O(4) quantum rotors on the square tube

Each site of the infinite square tube (four legs, joined by a ring of rungs at every step) has a unit vector n with 4 components, whose squared angular momentum L² has levels l(l + 2). A site has 2 leg bonds and 2 rung bonds.
H = ½ Σ L_i² − Σ_leg n_i·n_j − Σ_rung n_i·n_j.
Bound the ground-state energy per site, e.

Bounds are rounded outwards (lower ones down, upper ones up). Gaps come from the printed bounds.

Write the coupling as −2n·γn, where the matrix γ has 1/4 on leg bonds and 1/4 on rung bonds. Then −1 ≤ γ ≤ 1, and dropping L² gives e ≥ −2. Next give each bond the share |γ_ij| of its ends' kinetic energy. Its ground state is rotation invariant, and there it is |γ_ij| times the pendulum L² − 4 cos θ, with cos θ = n_i·n_j, which is tridiagonal on the zonal harmonics C_l, since cos θ C_l = ((l + 2)C_(l+1) + l C_(l−1))/(2l + 2). Its off-diagonal entries are negative, so putting any positive numbers in place of the C_l bounds it by the least ratio of a row's value to its C_l. Successive ratios C_l/C_(l−1) = 0.275, 0.152, 0.111, 1, 1, … give at least −1.101. The shares add up to ½ per site, so e ≥ −0.551.

Completing a square gives L_i² ≥ div F_i − F_i² for any tangent field F_i. For a matrix B = b(γ), let F_i be the part of (Bn)_i tangent to the sphere, and s = n_i·(Bn)_i. Then L_i² ≥ 3(B_ii − s) + s² − (Bn)_i², and s² − 3s ≥ −9/4. What is left of H is a quadratic form in unit vectors, which its extreme eigenvalue bounds, so
e ≥ (3/2) tr b − 9/8 − ½ max(b² + 4γ),
with the trace taken per site and the maximum over −1 ≤ γ ≤ 1. Closed walks, with steps u = 1/4 and v = 1/4, give tr γ² = 2u² + 2v² = 1/4, tr γ⁴ = 6u⁴ + 24u²v² + 8v⁴ = 19/128 and tr γ⁶ = 20u⁶ + 180u⁴v² + 240u²v⁴ + 32v⁶ = 59/512, while tr γ = tr γ³ = tr γ⁵ = 0.
b = 2 − γ has tr b = 2 and b² + 4γ = 4 + γ² ≤ 5, so e ≥ −0.625.
b = 2.08 − 1.06γ − 0.4γ² has tr b = 1.98 and b² + 4γ = 4.3264 − 0.4096γ − 0.5404γ² + 0.848γ³ + 0.16γ⁴ ≤ 4.385, so e ≥ −0.348.
b = 2.057 − 0.972γ − 0.382γ² − 0.222γ³ has tr b = 1.9615 and b² + 4γ = 4.231249 + 0.001192γ − 0.626764γ² − 0.1707γ³ + 0.577492γ⁴ + 0.169608γ⁵ + 0.049284γ⁶ ≤ 4.2314, so e ≥ −0.299.
The spherical model's b = √(4.0333 − 4γ) has tr b ≥ 1.9214 by Gauss quadrature, so e ≥ −0.260.

From above, independent rotors with |ψ|² = exp(κ cos θ) have ⟨cos θ⟩ = m(κ) = I₂(κ)/I₁(κ) and energy (3/8)κm − 2m². At κ = 2, m = 0.4331 and e ≤ −0.050. Let h = 4γn. The Jastrow state |ψ|² = exp(½β Σ n·h) has, by parts, the energy ((3/8)β − ½)⟨n·h⟩. Take β = 0.55. Given the neighbours, n·h has the mean |h|m(β|h|). As m(x)/x falls, |h| ≤ 4, and ⟨h²⟩ ≥ 4 by Griffiths' inequality, ⟨n·h⟩ ≥ m(2.2) ≥ 0.4644, and e ≤ −0.136. Let |ψ|² be the distribution of the directions of Gaussian vectors, each component with covariance R = (4 + 0.43 − 4γ)^(−1/2). Their correlation ρ ≥ 0.1677 and 0.1755 across bonds gives ⟨n_i·n_j⟩ = (9π/32)ρ ₂F₁(½, ½; 3; ρ²) ≥ 0.1485 and 0.1554. The kinetic energy is ⅛ of the Fisher information under rotations, which forgetting the lengths can't raise. So it is at most (3/2)(R_ii (R⁻¹)_ii − 1) ≤ 0.1636, and e ≤ 0.1636 − 0.1485 − 0.1554 ≤ −0.140.

The table collects the lower bounds, by the degree of b. Gaps to −0.140 are relative to the best trial state's |e|, 0.140.
method | e ≥ | gap | seconds
single bonds | −0.551 | 294% | –
degree 1 | −0.625 | 346% | 0.006
degree 2 | −0.348 | 149% | 0.008
degree 3 | −0.299 | 114% | 0.009
degree 5 | −0.271 | 94% | 0.02
degree 8 | −0.264 | 89% | 0.05
square root | −0.260 | 86% | 0.4
So −0.260 ≤ e ≤ −0.140. Second-order perturbation theory gives −(1 + 1)/12 ≈ −0.167, which isn't excluded. Spin waves give −2 + 3/2 × 1.910 ≈ 0.87, above a trial state.

With N components, the coupling scaled as N(N − 1), and the better lower bound's gap relative to the size of the upper bound:
N | factor | e ≥ (bonds) | e ≥ (square root) | e ≤ | state | gap
2 | 1/6 | −0.0957 | −0.0686 | −0.0235 | Jastrow | 192%
3 | 1/2 | −0.279 | −0.150 | −0.069 | Jastrow | 117%
5 | 5/3 | −0.907 | −0.400 | −0.246 | Gaussian | 63%
9 | 6 | −3.204 | −1.265 | −0.975 | Gaussian | 30%
16 | 20 | −10.57 | −3.96 | −3.42 | Gaussian | 16%
32 | 248/3 | −43.34 | −15.71 | −14.62 | Gaussian | 7.5%